Testing seven moments of two boson modes

The a are boson annihilation operators. Does any state have these means?
  (a) ⟨a₂⟩ = 0.8, ⟨a₁²⟩ = 0, ⟨a₁²a₂⟩ = −0.2, ⟨a₁†a₁⟩ = 0.1, ⟨a₂†a₂⟩ = 0.1, ⟨a₁†a₁a₂⟩ = 0.4, ⟨a₁†a₂†a₁a₂⟩ = 0.4
  (b) ⟨a₂⟩ = −0.36, ⟨a₁²⟩ = −0.48, ⟨a₁²a₂⟩ = 0, ⟨a₁†a₁⟩ = 0.72, ⟨a₂†a₂⟩ = 0.36, ⟨a₁†a₁a₂⟩ = 0.04, ⟨a₁†a₂†a₁a₂⟩ = 0.04
  (c) ⟨a₂⟩ = 0.4, ⟨a₁²⟩ = 0.3, ⟨a₁²a₂⟩ = −0.3, ⟨a₁†a₁⟩ = 0.15, ⟨a₂†a₂⟩ = 0.7, ⟨a₁†a₁a₂⟩ = 0.3, ⟨a₁†a₂†a₁a₂⟩ = 0.35
  (d) ⟨a₂⟩ = −0.2, ⟨a₁²⟩ = −0.6, ⟨a₁²a₂⟩ = 0.6, ⟨a₁†a₁⟩ = 0.3, ⟨a₂†a₂⟩ = 1, ⟨a₁†a₁a₂⟩ = −0.4, ⟨a₁†a₂†a₁a₂⟩ = 0.2

(a) For A = x₁·a₁† + x₂·a₁ + x₃·a₁†a₂† with real x, every state has ⟨A†A⟩ = xᵀMx ≥ 0. Here Mᵢⱼ is the real part of ⟨Oᵢ†Oⱼ⟩, for the operators O in A. The given means are real, so the adjoint of each operator has the same mean:
  M₁₁ = 1 + ⟨a₁†a₁⟩; M₁₂ = ⟨a₁²⟩; M₁₃ = ⟨a₂⟩ + ⟨a₁†a₁a₂⟩
  M₂₂ = ⟨a₁†a₁⟩; M₂₃ = ⟨a₁²a₂⟩
  M₃₃ = 1 + ⟨a₁†a₁⟩ + ⟨a₂†a₂⟩ + ⟨a₁†a₂†a₁a₂⟩
With the given numbers, M = [[1.1, 0, 1.2], [0, 0.1, −0.2], [1.2, −0.2, 1.6]]. No principal 2 × 2 minor is negative. Completing squares,
  10xᵀMx = (x₂ − 2x₃)² + 12(x₁ + x₃)² − x₁².

The squared forms are independent, so a negative coefficient makes xᵀMx negative for some x, and no state has these means. For example, A = −2a₁ + a₁† − a₁†a₂† demands 2 − 2⟨a₂⟩ − 4⟨a₁²⟩ + 6⟨a₁†a₁⟩ + ⟨a₂†a₂⟩ + 4⟨a₁²a₂⟩ − 2⟨a₁†a₁a₂⟩ + ⟨a₁†a₂†a₁a₂⟩ ≥ 0, but 2 − 2·0.8 + 6·0.1 + 0.1 + 4·(−0.2) − 2·0.4 + 0.4 = −0.1.

(b) With the given numbers, M = [[1.72, −0.48, −0.32], [−0.48, 0.72, 0], [−0.32, 0, 2.12]]. Completing squares,
  25xᵀMx = 2(−2x₁ + 3x₂)² + (1/35)(35x₁ − 8x₃)² + (1791/35)x₃².

No square has a negative coefficient, which proves nothing by itself. But the means are those of (3 − a₁† − 2a₂† − a₁†a₂† − 2a₁†² + a₂†²)|0⟩, of squared norm 25.

(c) With the given numbers, M = [[1.15, 0.3, 0.7], [0.3, 0.15, −0.3], [0.7, −0.3, 2.2]]. Completing squares,
  20xᵀMx = 3(2x₁ + x₂ − 2x₃)² + (1/11)(11x₁ + 26x₃)² − (324/11)x₃².

No state has these means: A = −3a₁ + a₁† − a₁†a₂† demands 2 − 2⟨a₂⟩ − 6⟨a₁²⟩ + 11⟨a₁†a₁⟩ + ⟨a₂†a₂⟩ + 6⟨a₁²a₂⟩ − 2⟨a₁†a₁a₂⟩ + ⟨a₁†a₂†a₁a₂⟩ ≥ 0, but 2 − 2·0.4 − 6·0.3 + 11·0.15 + 0.7 + 6·(−0.3) − 2·0.3 + 0.35 = −0.3.

(d) With the given numbers, M = [[1.3, −0.6, −0.6], [−0.6, 0.3, 0.6], [−0.6, 0.6, 2.5]]. Completing squares,
  10xᵀMx = 3(−2x₁ + x₂ + 2x₃)² + (x₁ + 6x₃)² − 23x₃².

No state has these means: A = 5a₁ + 2a₁† − a₁†a₂† demands 5 − 4⟨a₂⟩ + 20⟨a₁²⟩ + 30⟨a₁†a₁⟩ + ⟨a₂†a₂⟩ − 10⟨a₁²a₂⟩ − 4⟨a₁†a₁a₂⟩ + ⟨a₁†a₂†a₁a₂⟩ ≥ 0, but 5 − 4·(−0.2) + 20·(−0.6) + 30·0.3 + 1 − 10·0.6 − 4·(−0.4) + 0.2 = −0.4.